Two qubits, and two modes with transverse and quadrature coupling

With Pauli matrices X, Y, Z and untruncated oscillators a and b, in units of a's quantum,
H = 1.5(Z₁ + Z₂) + a†a + 2b†b + 0.4(X₁ + X₂)(a + a†) + [(0.4iY₁ + 0.2iY₂)b† + h.c.].
Bound the ground energy E from below, by sums of squares and by constraints on the ground state's moments.

Bounds are rounded outwards (lower ones down, upper ones up). Gaps and percentages come from the printed numbers.

H is real and commutes with Z₁Z₂(−1)^(a†a + b†b). A Ritz state with up to 8 quanta gives E ≤ −3.12847532, which is S ≈ 0.128 below the uncoupled level at −3.000. Dropping the squares A†A with A = 0.4(X₁ + X₂) + a and 2A†A with A = 0.2iY₁ + 0.1iY₂ + b leaves −0.42 + 1.5(Z₁ + Z₂) − 0.32X₁X₂ − 0.08Y₁Y₂, so E ≥ −3.4296, a gap of 2.4 S.

Any other squares A†A may be dropped too, if what remains acts on the qubits alone. Letting A combine a, a†, b, b† and qubit operators of the same symmetry gives −3.1308, closing 99% of that gap. Further terms in A, the best pair first, with the runners-up in brackets:
Z₁Z₂a and Z₁Z₂a†: −3.12905, 99.8% closed (in their place, the pair with Z₁a would reach about −3.12911 and that with X₁X₂a −3.12912).

Pruned and rounded, such a certificate is H = R + Σ Qᵢⱼvᵢ†vⱼ, with Q positive semidefinite and given by its lower triangle:
v = (X₁, iY₁, X₂, iY₂, a, a†, b, b†),
Q = [0.773; −0.75, 0.754; 0, 0.009, 0.78; 0.009, 0, −0.75, 0.736; 0.255, −0.152, 0.254, −0.151, 0.933; 0.145, −0.152, 0.146, −0.151, 0, 0.067; −0.121, 0.284, −0.061, 0.143, −0.035, −0.054, 1.975; 0.121, −0.116, 0.061, −0.057, 0.054, 0.035, 0, 0.025].
Expanding reproduces H's terms with oscillators, for example:
X₁a: 0.255 + 0.145 = 0.4
X₂a: 0.254 + 0.146 = 0.4
iY₁b: −0.284 − 0.116 = −0.4
iY₂b: −0.143 − 0.057 = −0.2
a†a: 0.933 + 0.067 = 1
b†b: 1.975 + 0.025 = 2
iY₁a: 0.152 − 0.152 = 0
iY₂a: 0.151 − 0.151 = 0
X₁b: −0.121 + 0.121 = 0
X₂b: −0.061 + 0.061 = 0
What remains is R = −3.135, so E ≥ −3.135. This short version closes 98% of the first gap.

Allowing every A that is linear in the oscillators is the same as minimizing ⟨H⟩ over moments of degree 2 with all ⟨A†A⟩ ≥ 0, and gives −3.1284813. An eigenstate also has ⟨[H, O]⟩ = 0.
A ground state has ⟨O†[H, O]⟩ ≥ 0 as well, since O cannot lower its energy. The cases that limit the fourth moments are
O = a²: ⟨0.8(X₁a†²a + X₂a†²a) + 2a†²a²⟩ ≤ 0.
O = ab: ⟨0.4iY₁a†b†a + 0.2iY₂a†b†a + 0.4(X₁a†b†b + X₂a†b†b) + 3a†b†ab⟩ ≤ 0.
O = b²: ⟨0.8iY₁b†²b + 0.4iY₂b†²b + 4b†²b²⟩ ≤ 0.

In the table O runs over the products whose commutator fits the degree, and ⟨Oᵢ†[H, Oⱼ]⟩ is a positive matrix.
constraints | moments | lower bound | gap/S | time
degree 2: squares | 65 | −3.1284813 | 4.7e-5 | 10 ms
and [H, O] | 65 | −3.1284781 | 2.2e-5 | 10 ms
and O†[H, O] | 65 | −3.1284781 | 2.2e-5 | 40 ms
degree 4: squares alone | 291 | −3.1284813 | 4.7e-5 | 0.1 s
and O†[H, O] for O = a², ab, b² | 291 | −3.12847576 | 3.4e-6 | 0.1 s
and [H, O] | 291 | −3.12847552 | 1.6e-6 | 0.2 s
and O†[H, O] | 291 | −3.12847533* | 7.8e-8 | 0.5 s
*Proved, but the solver was too inaccurate to tell whether these constraints give more.
Squares of degree 4 alone gain nothing, as their quartic terms cannot cancel. The solver's residuals are bounded with the ground state's ‖aᵏψ‖ ≤ 0.8ᵏ and ‖bᵏψ‖ ≤ 0.3ᵏ, which follow from taking those powers for O. Maximizing ⟨H⟩ under the last row's constraints gives E ≤ −3.1284753 with no trial state.

With ⟨H⟩ held below the Ritz bound, the sixth row encloses these moments of the equal mixture of ground states:
moment | first row's optimum (uncertified) | proved
⟨Z₁⟩ | −0.963 | [−0.9629, −0.9628]
⟨Z₂⟩ | −0.972 | [−0.9720, −0.9719]
⟨X₁a⟩ | −0.121 | [−0.1215, −0.1214]
⟨X₂a⟩ | −0.123 | [−0.1227, −0.1226]
⟨iY₁b⟩ | 0.081 | [0.0808, 0.0809]
⟨iY₂b⟩ | 0.041 | [0.0413, 0.0414]
⟨a²⟩ | 0.098 | [0.0976, 0.0977]
⟨a†a⟩ | 0.034 | [0.0334, 0.0336]
⟨b†b⟩ | 0.008 | [0.0083, 0.0084]